Two strictly correlated electrons in a row of two Gaussian dots

On a continuous line, the density ρ is a sum of normalized peaks, with weights 1 for exp(−x²) and 1 for exp(−0.25(x − 3)²). Pairs at distance d repel with w = 1/d. V is the least mean repulsion of any plan, a joint distribution of the two positions with density ρ.

Bounds on the repulsion are rounded outwards (lower ones down, upper ones up). Gaps come from the printed numbers.

Let N(x) be the mean number to the left of x. For falling, convex w, Seidl's plan is optimal (Colombo, De Pascale and Di Marino): draw t uniformly from (0, 1), and put the electrons where N(x) = t and t + 1. It keeps the count in every interval as steady as whole numbers allow. Here the electrons' territories meet at x = 1.00.

To bound its energy, cut t into K equal slices. Since w is convex, a pair's mean repulsion in a slice is at least w at its mean distance (Jensen), and at most the chord of w there, drawn across all distances that the positions' ranges allow (w at the least, if they are unbounded). For K = 5, with the chords from unrounded positions:
t | ranges of the positions | mean positions | repulsion ≥ | ≤
0 to 0.2 | −∞ to −0.61, 1.00 to 1.83 | −1.002, 1.392 | 0.417 | 0.622
0.2 to 0.4 | −0.61 to −0.20, 1.83 to 2.64 | −0.393, 2.253 | 0.377 | 0.399
0.4 to 0.6 | −0.20 to 0.14, 2.64 to 3.36 | −0.03, 3.00 | 0.330 | 0.341
0.6 to 0.8 | 0.14 to 0.50, 3.36 to 4.19 | 0.32, 3.75 | 0.291 | 0.300
0.8 to 1 | 0.50 to 1.00, 4.19 to ∞ | 0.73, 4.98 | 0.235 | 0.314

Averaging over the slices, with the last upper bound standing for V in gap/V:
K | V ≥ | V ≤ | gap/V | time
1 | 0.317 | no bound | – | <0.01 s
2 | 0.327 | 0.737 | 124% | <0.01 s
5 | 0.3300 | 0.3952 | 20% | 0.01 s
20 | 0.3313 | 0.3376 | 1.9% | 0.04 s
100 | 0.33161 | 0.33219 | 0.17% | 0.2 s
500 | 0.331644 | 0.331715 | 0.021% | 0.9 s

The dual certificate is the Kantorovich potential u, whose slope at x is the leftward force from the other electron when one is at x. With u(−∞) = 0, uncertified and from unrounded positions:
x | ρ | N(x) | the other | u′ | u
−1.5 | 0.061 | 0.018 | 1.1 | 0.153 | 0.399
−1 | 0.21 | 0.081 | 1.3 | 0.190 | 0.486
−0.5 | 0.45 | 0.246 | 2.0 | 0.155 | 0.575
0 | 0.59 | 0.517 | 3.1 | 0.107 | 0.639
0.5 | 0.50 | 0.799 | 4.2 | 0.074 | 0.684
1.5 | 0.22 | 1.127 | −0.8 | −0.186 | 0.624
2 | 0.23 | 1.237 | −0.5 | −0.157 | 0.537
2.5 | 0.27 | 1.362 | −0.3 | −0.130 | 0.466
3 | 0.28 | 1.500 | 0.0 | −0.109 | 0.406
3.5 | 0.27 | 1.638 | 0.2 | −0.092 | 0.356
4 | 0.22 | 1.760 | 0.4 | −0.078 | 0.313
4.5 | 0.16 | 1.856 | 0.6 | −0.066 | 0.277
5 | 0.10 | 1.921 | 0.8 | −0.056 | 0.247
5.5 | 0.059 | 1.961 | 0.9 | −0.047 | 0.221
6 | 0.030 | 1.983 | 0.9 | −0.039 | 0.200

Moving the peaks, with their shapes fixed (K = 200):
centres | V ≥ | V ≤
0, 1.5 | 0.50910 | 0.50949
0, 2.25 | 0.41285 | 0.41315
0, 4.5 | 0.22637 | 0.22655
0, 6 | 0.16896 | 0.16916